Relaxation rate of a facilitated spin chain with a softened constraint

In equilibrium the sites of an infinite chain independently hold 0 or 1, with probabilities 1/4 and 3/4. Site i is redrawn at rate 1 if at least one of the sets {i − 1, i + 2}, {i − 1, i + 1, i + 3} and {i + 1, i + 2, i + 3} holds only 1's, and at rate 1/20 otherwise. Bound the generator's gap Δ.

All bounds are rounded outwards (lower ones down, upper ones up). The percentage width comes from the printed bounds, as does the percentage after “at least”, which is rounded down.

Minus the generator is H = Σhᵢ, where hᵢ = g(1 − average over site i), and the rate g depends on the context, which is written with a dot for that site. Comparison with independent sites gives Δ ≥ 1/20.

On 2 free sites (in parentheses) between fixed ones, the slowest blocks of H are
0(00,01,10,11)000 (and 4 more with this spectrum): [[6,−3,−3,0], [−1,4,0,−3], [−1,0,4,−3], [0,−1,−1,2]]/80, eigenvalues 0, 1/20 (×2), 1/10
0(00,01,10,11)010 (and 2 more with this spectrum): [[6,−3,−3,0], [−1,4,0,−3], [−1,0,61,−60], [0,−1,−20,21]]/80, characteristic polynomial x(20x − 1)(1600x² − 1760x + 141), eigenvalues 0, 1/20, (22 − 7√7)/40, (22 + 7√7)/40
0(00,01,10,11)110 (and 2 more with this spectrum): [[6,−3,−3,0], [−1,61,0,−60], [−1,0,61,−60], [0,−20,−20,40]]/80, characteristic polynomial x(80x − 61)(80x² − 107x + 8), eigenvalues 0, 0.0795, 61/80, 1.26
0(00,01,10,11)111 (and 2 more with this spectrum): [[63,−60,−3,0], [−20,80,0,−60], [−1,0,61,−60], [0,−20,−20,40]]/80, characteristic polynomial x(x − 1)(80x² − 164x + 65), eigenvalues 0, (41 − √381)/40, 1, (41 + √381)/40
1(00,01,10,11)100: [[63,−3,−60,0], [−1,61,0,−60], [−20,0,23,−3], [0,−20,−1,21]]/80, eigenvalues 0, 1/20, 1, 21/20

On 3 free sites, the slowest blocks of H are
0(000,001,010,011,100,101,110,111)000 (and 1 more with this spectrum): [[9,−3,−3,0,−3,0,0,0], [−1,7,0,−3,0,−3,0,0], [−1,0,7,−3,0,0,−3,0], [0,−1,−1,5,0,0,0,−3], [−1,0,0,0,7,−3,−3,0], [0,−1,0,0,−1,5,0,−3], [0,0,−1,0,−1,0,5,−3], [0,0,0,−1,0,−1,−1,3]]/80, eigenvalues 0, 1/20 (×3), 1/10 (×3), 3/20
0(000,001,010,011,100,101,110,111)010 (and 2 more with this spectrum): [[9,−3,−3,0,−3,0,0,0], [−1,7,0,−3,0,−3,0,0], [−1,0,64,−60,0,0,−3,0], [0,−1,−20,24,0,0,0,−3], [−1,0,0,0,7,−3,−3,0], [0,−1,0,0,−1,62,0,−60], [0,0,−1,0,−1,0,62,−60], [0,0,0,−1,0,−20,−20,41]]/80, eigenvalues 0, 1/20, 0.0758, 0.0939, 0.134, …

Upper bounds. A test function Σₓe^(ikx)uₓ gives Δ ≤ f/S, its Dirichlet form over its variance, per site. Below, [w] is 1 where the string w occurs and 0 elsewhere. For u = [000] at k = 0, f sums probability × rate × |change|² over one direction of each move that contributes: 00(1→0)00 3/1024 × 1/80 × 9; 00(1→0)01 9/1024 × 1/80 × 4; 00(1→0)10 9/1024 × 1/80 × 1; 00(1→0)110 27/4096 × 1/80 × 1; 00(1→0)111 81/4096 × 1/4 × 1; 10(1→0)00 9/1024 × 1/80 × 4; 10(1→0)01 27/1024 × 1/80 × 1; 1(1→0)00 9/256 × 1/80 × 1. S is the Fourier sum of the covariances at all distances, and both come from unrounded values. The best few distinct bounds from each length of string, with k the best multiple of π/2 or π/3 for each u:
u | mean | covariance at distance 0, 1, … | k | S | f | Δ ≤
[0] | 1/4 | 3/16 | 0 | 3/16 | 0.1471 | 0.785
[00] | 1/16 | 15/256, 3/256 | 0 | 21/256 | 0.0497 | 0.606
[01] | 3/16 | 39/256, −9/256 | π | 57/256 | 0.182 | 0.818
[000] | 1/64 | 63/4096, 15/4096, 3/4096 | 0 | 99/4096 | 2331/327680 | 259/880
[101] | 9/64 | 495/4096, −81/4096, 27/4096 | π | 711/4096 | 0.14252 | 0.822
[0000] | 1/256 | 255/65536, 63/65536, 15/65536, 3/65536 | 0 | 417/65536 | 0.00202 | 0.318
[00000] | 1/1024 | 0.000976, 0.000243, 0.0000601, 0.0000143, … | 0 | 0.001616 | 0.0005662 | 0.351
[000000] | 1/4096 | 0.000244, 0.0000610, 0.0000152, 3.76×10⁻⁶, … | 0 | 0.000406 | 0.000157 | 0.387
Optimizing u on 2, 3, 7, 9 sites (2, 4, 64, 256 parameters, 0.3 s) gives Δ ≤ 0.591, 0.283, 0.229, 0.225 at k = 0.

Lower bounds. Let εₘ be the least nonzero level of m consecutive terms with the worst fixed boundary. Terms more than 3 apart commute, so their products are ≥ 0, and ‖h‖ ≤ 1. Squaring the block and adding its translates, as Knabe did, then gives Δ ≥ (mεₘ − 3²)/(m − 3), which no length below makes positive. More flexibly, a semidefinite program makes Σᵢⱼhᵢhⱼ/(m − |i − j|) − γΣhᵢ/m + Y⊗1 − 1⊗Y ≥ 0 on the block, where Y acts on the excited states of m − 1 terms, within each class of strings that they connect. Over all translates Y cancels and only distant products are missing, so H² ≥ γH and Δ ≥ γ.
m | largest matrix | εₘ ≥ | that boundary | unknowns in Y | γ | seconds
4 | 16 | 1/20 | 0…000 | 448 | 0.113 | 0.1
5 | 32 | 1/20 | 0…000 | 1920 | 0.149 | 2
6 | 64 | 1/20 | 0…000 | 7936 | 0.183 | 63
7 | 128 | 0.049999 | 0…000 | – | not run | 0.1
8 | 256 | 0.049999 | 0…000 | – | not run | 0.7

What mattered at m = 5. Each version of that inequality is limited by a worst block state (uncertified), whose products at distance 0, 1, … add up to about the best γ, in units of its energy. With Y = 0 it has 62, 6, 8, 23, 1% of its energy on successive terms, whereas Y forces equal shares.
version | % of its energy in the leading contexts | products by distance | γ
Y = 0 | 0·111: 52, 1·110: 17, 1·111: 5, 1·010: 5, the rest: 21 | 0.844, −0.141, −0.196, −0.735, 0.006 | none
no products beyond distance 3 | 0·001: 15, 0·010: 13, 1·001: 12, 0·011: 12, the rest: 48 | 0.123, −0.0004, 0.001, −0.005 | 0.118
full | 0·001: 16, 0·011: 12, 0·010: 11, 0·110: 11, the rest: 50 | 0.121, −0.002, 0.003, 0.001, 0.026 | 0.149

So 0.183 ≤ Δ ≤ 0.225, a width of 19% of the upper bound. The level ε₈ ≤ 0.050001, with ≈0, ≈0, ≈0, ≈0, ≈0, ≈0, 40, 60% of its energy on successive terms (averaged over its degenerate states), lies at least 72% below Δ: the ends put it inside the bulk gap.